Is there a gap in a qutrit chain with the move 11 ↔ 20?

Each site of an infinite chain has the states |0⟩, |1⟩, |2⟩, and H = Σhᵢ, where hᵢ acts on 2 consecutive sites as P₁ + P₂, with orthogonal projectors on
P₁: |11⟩ + |20⟩
P₂: |22⟩
Bound Δ, the infimum of the positive spectrum over all finite defects and domain walls between zero-energy states.

All bounds are rounded outwards (lower ones down, upper ones up). The percentage width comes from the printed bounds.

The moves conserve the count N(1) + 2N(2). Up to period 3, the repeating patterns on which no term acts are 0, 01, 12, 001 and 021.

Upper bounds. H maps a finite defect in such patterns only to other shapes and positions of it, and any positive level among these is at least Δ. A search of thousands of defects for low levels gave these examples:
- …000 2 000… and …000 11 000… form a closed class, which stays in place. On it 2H = [[1,1], [1,1]]. Here there is 1 zero mode, and the next level is 1.
- …000 22 000… and …000 211 000… form a closed class, which stays in place. On it 2H = [[3,1], [1,1]]. Here the lowest level is (2 − √2)/2 ≤ 0.2929.
- …1212 000…, …2121 11 000… and …1212 201 000… form a closed class, which stays in place. On it 2H = [[1,1,0], [1,2,1], [0,1,3]]. Here the lowest level is (2 − √3)/2 ≤ 0.133975.

On 3 sites, h₁+h₂ splits the strings on which it acts into connected classes:
011 020 (and 2 more with this spectrum): [[1,1], [1,1]]/2, eigenvalues 0, 1
022 (and 2 more with this spectrum): 1
111 120 201: [[2,1,1], [1,1,0], [1,0,1]]/2, eigenvalues 0, 1/2, 3/2
211 220: [[1,1], [1,3]]/2, characteristic polynomial 2x² − 4x + 1, eigenvalues (2 − √2)/2, (2 + √2)/2
222: 2

A short certificate, checked exactly, is M = 0.42{h₁,h₂} + 0.58{h₂,h₃} + {h₁,h₃} + ΣᵢΣ_P aᵢ(P) Pᵢ ≥ 0, where h = ΣP:
projector | a₁, a₂, a₃ | 1 − Σa
P₁ | 0.1, 0.45, 0.37 | 0.08
P₂ | 0.4, 0.5, 0.02 | 0.08
The anticommutators have total weight 1 at each distance up to 2, as in H², and farther terms commute and have products ≥ 0. So the translates of M add up to at most H² − 0.08H, and Δ ≥ 0.08.

Lower bounds. Let εₘ be the least nonzero level of m consecutive terms with open ends. Terms more than 1 apart commute, so their products are ≥ 0, and ‖h‖ ≤ 1. Squaring the block and adding its translates, as Knabe did, then gives Δ ≥ (mεₘ − 1)/(m − 1), which no length below makes positive. Gosset and Mozgunov's weights j(m + 1 − j) on the terms give (ε₇ − 1/12) at m = 7. More flexibly, a semidefinite program makes Σᵢⱼhᵢhⱼ/(m − |i − j|) − γΣhᵢ/m + Y⊗1 − 1⊗Y ≥ 0 on the block, where Y acts on the excited states of m − 1 terms, within each class of strings that they connect. Over all translates Y cancels and only distant products are missing, so H² ≥ γH and Δ ≥ γ.
m | largest matrix | εₘ ≥ | in the class of | Gosset–Mozgunov | unknowns in Y | γ | seconds
2 | 3 | 0.2928 | 211 | none | 2 | none | 0.02
3 | 5 | 0.1339 | 2111 | none | 13 | 0.116 | 0.1
4 | 8 | 0.1339 | 02111 | none | 63 | 0.133974 | 0.4
5 | 13 | 0.1339 | 002111 | none | – | not run | 0.1
6 | 21 | 0.1339 | 0002111 | 0.0277 | – | not run | 0.2
7 | 34 | 0.1339 | 00002111 | 0.0505 | – | not run | 0.7

What mattered at m = 4. Each version of that inequality is limited by a worst block state (uncertified), whose products at distance 0, 1, … add up to about the best γ, in units of its energy. With Y = 0 it has 17, 42, 33, 8% of its energy on successive terms (averaged over degenerate states), whereas Y forces equal shares.
version | % of its energy in the leading parts of h | products by distance | γ
Y = 0 | P₁: 67, P₂: 33 | 1.000, −1.155, ≈0, ≈0 | none
no products beyond distance 1 | P₁: 86, P₂: 14 | 1.0000, −0.9103 | 0.0897
full | P₁: 67, P₂: 33 | 1.000, −0.866, ≈0, ≈0 | 0.133974

So 0.133974 ≤ Δ ≤ 0.133975, a width of under 0.001% of the upper bound.